Density-matrix bounds for GeO₂ as the Ge–O1 bond stretches, (10e, 8o)

The model geometry is linear, with these bond lengths in Å: each Ge–O 1.62. From there Ge–O1 is set to r = 1.4, 1.62, 1.9, 2.3, 2.8, 3.2 and 4 Å, the pieces moving rigidly. At each point H is the Coulomb Hamiltonian of 10 electrons in the 8 natural orbitals of a ¹A₁ CASSCF/cc-pVDZ solution, with 19 inner orbitals (12 a₁, 1 a₂, 3 b₁, 3 b₂) kept full. This finite model is defined by its integrals in double precision, and its lower bounds say nothing about the continuum.

Orbitals at 1.62 Å (C2v labels; main atomic weights):
1 (b₁), 2 (b₂): π(Ge–O2); O2 2p 85%, Ge 4p 13%
3 (b₁), 4 (b₂): π(Ge–O1); O1 2p 85%, Ge 4p 12%
5 (a₁): σ(Ge–O1); O1 2p 69%, Ge 4s 14%
6 (a₁): σ*(Ge–O1); Ge 4s 39%, O1 2p 25%, non-valence 14%
7 (b₁), 8 (b₂): π*(Ge–O); Ge 4p 53%, O1 2p 12%, non-valence 29%

E(r) is H's lowest singlet eigenvalue, in millihartree (mEh) from −2224.972 hartree. The correlation energy will mean its depth below the restricted Hartree–Fock solution of H that is reached from Φ, the closed-shell determinant of these orbitals with most weight in that state. How do the lower bounds hold up along this path, and do MP2 or coupled cluster fall below them?

Energy bounds are rounded outwards (lower ones down, upper ones up), and MP2, CCSD and CCSD(T) energies towards E. The bounds' gaps, and the percentages that follow, come from the printed numbers.

⟨H⟩ is linear in the one- and two-electron density matrices (the moments), so its minimum under conditions that every state obeys is a lower bound, here certified in interval arithmetic. The minimizing moments are called the optimum. With annihilators a, occupations n = a†a and their total N, ⟨B†B⟩ ≥ 0 for any linear combination B of monomials aa (D), a†a† (Q) or a†a (G). For aaa (T1) or a†aa (T2), the three-electron terms cancel in ⟨B†B + BB†⟩ ≥ 0. The moments are spin-invariant, and obey the sum rules ⟨X(N − 10)⟩ = ⟨XS_z⟩ = 0 for X = 1 or a†a.

Full CI gives the trial state Ψ (¹A₁), which is numerically exact, so the gaps below are the lower bounds' own slack.
r | natural occupations | weight of Φ | correlation energy | E ≤
1.4 Å | 2.00 2.00 1.97 1.97 1.97 0.03 0.03 0.03 | 0.95 | 112 | −54.009
1.62 Å | 2.00 2.00 1.96 1.96 1.96 0.05 0.04 0.04 | 0.94 | 128 | −129.200
1.9 Å | 2.00 2.00 1.95 1.95 1.92 0.08 0.05 0.05 | 0.91 | 139 | −89.767
2.3 Å | 1.94 1.94 1.92 1.92 1.92 0.17 0.09 0.09 | 0.83 | 114 | −10.65
2.8 Å | 1.99 1.94 1.94 1.74 1.74 0.52 0.07 0.07 | 0.69 | 118 | 5.11
3.2 Å | 1.99 1.94 1.94 1.69 1.69 0.62 0.07 0.07 | 0.64 | 123 | 3.93
4 Å | 1.99 1.94 1.94 1.67 1.67 0.66 0.07 0.07 | 0.62 | 126 | 3.34

Lower bounds, with each gap as a share of the correlation energy:
r | DQ | DQG | DQG+T1 | DQG+T1+T2
1.4 Å | −642 (525%) | −57.17 (2.8%) | −56.65 (2.4%) | −54.455 (0.40%)
1.62 Å | −831 (548%) | −133.97 (3.7%) | −133.25 (3.2%) | −129.930 (0.57%)
1.9 Å | −920 (597%) | −98.79 (6.5%) | −96.70 (5.0%) | −90.976 (0.87%)
2.3 Å | −1489 (1297%) | −41.1 (27%) | −31.3 (18%) | −13.84 (2.8%)
2.8 Å | −1715 (1458%) | −6.94 (10%) | 0.59 (3.8%) | 2.91 (1.9%)
3.2 Å | −1796 (1463%) | −7.18 (9.0%) | 0.16 (3.1%) | 1.63 (1.9%)
4 Å | −1896 (1507%) | −7.01 (8.2%) | −0.19 (2.8%) | 1.05 (1.8%)
mean seconds | 0.05 | 0.09 | 0.2 | 1.3

Next is the DQG optimum, uncertified. An eigenvalue is the least value of a condition's mean square over B with coefficients of norm 1 (– if above −10⁻⁵). At 2.3 Å, 2.8 Å, 3.2 Å and 4 Å another singlet is so close that the optimum may resemble a mixture of states.
r | DQG gap | largest difference from Ψ's occupations | T1 eigenvalue | T2 eigenvalue | gap closed by T1
1.4 Å | 3.161 | 0.0023 | −0.0015 | −0.0020 | 16%
1.62 Å | 4.77 | 0.0049 | −0.0035 | −0.0048 | 15%
1.9 Å | 9.023 | 0.020 | −0.0091 | −0.012 | 23%
2.3 Å | 30.45 | 0.16 | −0.026 | −0.047 | 32%
2.8 Å | 12.05 | 0.076 | −0.019 | −0.021 | 62%
3.2 Å | 11.11 | 0.068 | −0.019 | −0.020 | 66%
4 Å | 10.35 | 0.070 | −0.018 | −0.018 | 66%

At 1.62 Å, Ψ has the leading weights |22222000⟩ 0.937, |22121110⟩ 0.012, |22211101⟩ 0.012 (digits are occupations of that point's natural orbitals, in order). The DQG optimum violates T1, for example on orbitals 3 [π(Ge–O1)], 5 [σ(Ge–O1)] and 6 [σ*(Ge–O1)]. Take B₁ = a₆↑a₃↓a₃↑ and B₂ = a₆↑a₅↓a₅↑ (braces are anticommutators).
rounded mean of | Ψ | DQG
{B₁†, B₁} = n₃↑n₃↓n₆↑ + (1−n₃↑)(1−n₃↓)(1−n₆↑) = 1 − n₃↑ − n₃↓ − n₆↑ + n₃↑n₃↓ + n₃↑n₆↑ + n₃↓n₆↑ | 0.0230 | 0.0236
{B₂†, B₂} = n₅↑n₅↓n₆↑ + (1−n₅↑)(1−n₅↓)(1−n₆↑) | 0.0014 | 0.0000
{B₁†, B₂} = [n₆↑ + (1−n₆↑)]a†₃↑a†₃↓a₅↓a₅↑ = a†₃↑a†₃↓a₅↓a₅↑ | 0.0034 | 0.0054
In the last column B₂ has a mean square of about zero, which by Cauchy–Schwarz leaves no room for such a cross term. For B = B₁ − 3B₂, ⟨B†B + BB†⟩ = 0.0236 + 9×0.0000 − 6×0.0054 = −0.0088, against 0.0152 in Ψ. Alone, this 2×2 block gives E ≥ −133.94, closing 0.6% of the gap.

That optimum also violates T2, for example on orbitals 3 [π(Ge–O1)], 5 [σ(Ge–O1)] and 7 [π*(Ge–O)]. Take B₁ = a†₃↓a₇↑a₅↑ and B₂ = a†₅↓a₇↑a₃↑.
rounded mean of | Ψ | DQG
{B₁†, B₁} = (1−n₃↓)n₅↑n₇↑ + n₃↓(1−n₅↑)(1−n₇↑) = n₃↓ − n₃↓n₅↑ − n₃↓n₇↑ + n₅↑n₇↑ | 0.0229 | 0.0231
{B₂†, B₂} = n₃↑(1−n₅↓)n₇↑ + (1−n₃↑)n₅↓(1−n₇↑) | 0.0011 | 0.0003
{B₁†, B₂} = −[n₇↑ + (1−n₇↑)]a†₅↑a†₅↓a₃↓a₃↑ = −a†₅↑a†₅↓a₃↓a₃↑ | −0.0034 | −0.0054
In the last column the cross term's size exceeds the Cauchy–Schwarz limit √(0.0231×0.0003) = 0.0026. For B = B₁ + 3B₂, ⟨B†B + BB†⟩ = 0.0231 + 9×0.0003 − 6×0.0054 = −0.0066, against 0.0124 in Ψ. Alone, this 2×2 block gives E ≥ −133.95, closing 0.4% of the gap.

At 2.3 Å, where the DQG gap is largest in mEh, Ψ has the leading weights |22222000⟩ 0.834, |22211101⟩ 0.016, |22121110⟩ 0.016. The DQG optimum violates T1, for example on orbitals 1 [π(Ge–O)], 3 [nonbonding π], 5 [mixed σ] and 7 [π*(Ge–O2)]. Take B₁ = a₇↑a₅↓a₁↑ and B₂ = a₇↑a₅↓a₃↑.
rounded mean of | Ψ | DQG
{B₁†, B₁} = n₁↑n₅↓n₇↑ + (1−n₁↑)(1−n₅↓)(1−n₇↑) = 1 − n₁↑ − n₅↓ − n₇↑ + n₁↑n₅↓ + n₁↑n₇↑ + n₅↓n₇↑ | 0.015 | 0.002
{B₂†, B₂} = n₃↑n₅↓n₇↑ + (1−n₃↑)(1−n₅↓)(1−n₇↑) | 0.022 | 0.001
{B₁†, B₂} = [n₅↓n₇↑ − (1−n₅↓)(1−n₇↑)]a†₁↑a₃↑ = −(1 − n₅↓ − n₇↑)a†₁↑a₃↑ | −0.012 | −0.010
In the last column the cross term's size exceeds the Cauchy–Schwarz limit √(0.002×0.001) = 0.001. For B = B₁ + B₂, ⟨B†B + BB†⟩ = 0.002 + 0.001 − 2×0.010 = −0.017, against 0.013 in Ψ. Alone, this 2×2 block gives E ≥ −40.9, closing 0.7% of the gap.

That optimum also violates T2, for example on orbitals 1, 2 [π(Ge–O)], 3 [nonbonding π] and 7, 8 [π*(Ge–O2)]. Take B₁ = a†₂↑a₃↑a₁↑ and B₂ = a†₈↑a₇↑a₃↑.
rounded mean of | Ψ | DQG
{B₁†, B₁} = n₁↑(1−n₂↑)n₃↑ + (1−n₁↑)n₂↑(1−n₃↑) = n₂↑ − n₁↑n₂↑ + n₁↑n₃↑ − n₂↑n₃↑ | 0.024 | 0.052
{B₂†, B₂} = n₃↑n₇↑(1−n₈↑) + (1−n₃↑)(1−n₇↑)n₈↑ | 0.020 | 0.002
{B₁†, B₂} = −[n₃↑ + (1−n₃↑)]a†₁↑a†₈↑a₇↑a₂↑ = −a†₁↑a†₈↑a₇↑a₂↑ | −0.017 | −0.026
In the last column the cross term's size exceeds the Cauchy–Schwarz limit √(0.052×0.002) = 0.010. For B = B₁ + 2B₂, ⟨B†B + BB†⟩ = 0.052 + 4×0.002 − 4×0.026 = −0.044, against 0.036 in Ψ. Alone, this 2×2 block gives E ≥ −40.9, closing 0.7% of the gap.

At 4 Å, Ψ has the leading weights |22222000⟩ 0.624, |22220200⟩ 0.155, |22202200⟩ 0.155. The DQG optimum violates T2, for example on orbitals 3 [π(Ge–O2)] and 7, 8 [π*(Ge–O2)]. For B = a†₇↑a₈↑a₃↑, {B†, B} = n₃↑(1−n₇↑)n₈↑ + (1−n₃↑)n₇↑(1−n₈↑) = n₇↑ − n₃↑n₇↑ + n₃↑n₈↑ − n₇↑n₈↑ has the mean 0.003 in Ψ, but −0.009 in that optimum. Alone, this inequality, the better of two tried, gives E ≥ −5.96, closing 10% of the gap.

MP2, CCSD (iterated from the CISD amplitudes) and CCSD(T) are floating-point values for the same H, on the restricted Hartree–Fock solution that Φ relaxes to. A value below a lower bound is marked with the first rung that shows it. A – means that the method was not run, the reference being too poor, or did not converge. Unmarked values lie above E.
r | HOMO–LUMO gap (hartree) | MP2 | CCSD | CCSD(T)
1.4 Å | 1.03 | −56.3 < DQG+T1+T2 | −52.63 | −53.20
1.62 Å | 0.89 | −136.1 < DQG | −126.7 | −127.97
1.9 Å | 0.69 | −88.83 | −85.0 | −88.58
2.3 Å | 0.52 | 23.7 | −3.0 | −8.70
2.8 Å | 0.48 | 43.5 | 7.9 | 5.75
3.2 Å | 0.47 | 47.5 | 6.6 | 4.54
4 Å | 0.47 | 49.1 | – | –
MP2 is below this H's exact energy at 1.4 Å and 1.62 Å, at 1.62 Å by at least −129.930 − (−136.1) = 6.17 mEh (4.8% of the correlation energy).

One point's lower bound and another's upper bound enclose E(4 Å) − E(1.62 Å), which the trial energies put at 132.54.
conditions | at least | at most | width over that
DQG | −7.01 − (−129.200) = 122.19 | 3.34 − (−133.97) = 137.31 | 11%
DQG+T1 | −0.19 − (−129.200) = 129.01 | 3.34 − (−133.25) = 136.59 | 5.7%
DQG+T1+T2 | 1.05 − (−129.200) = 130.25 | 3.34 − (−129.930) = 133.27 | 2.3%
DQG proves that 1.62 Å is the lowest of these points in this orbital space, whereas DQ cannot rule out 1.4 Å, 1.9 Å, 2.3 Å, 2.8 Å, 3.2 Å or 4 Å.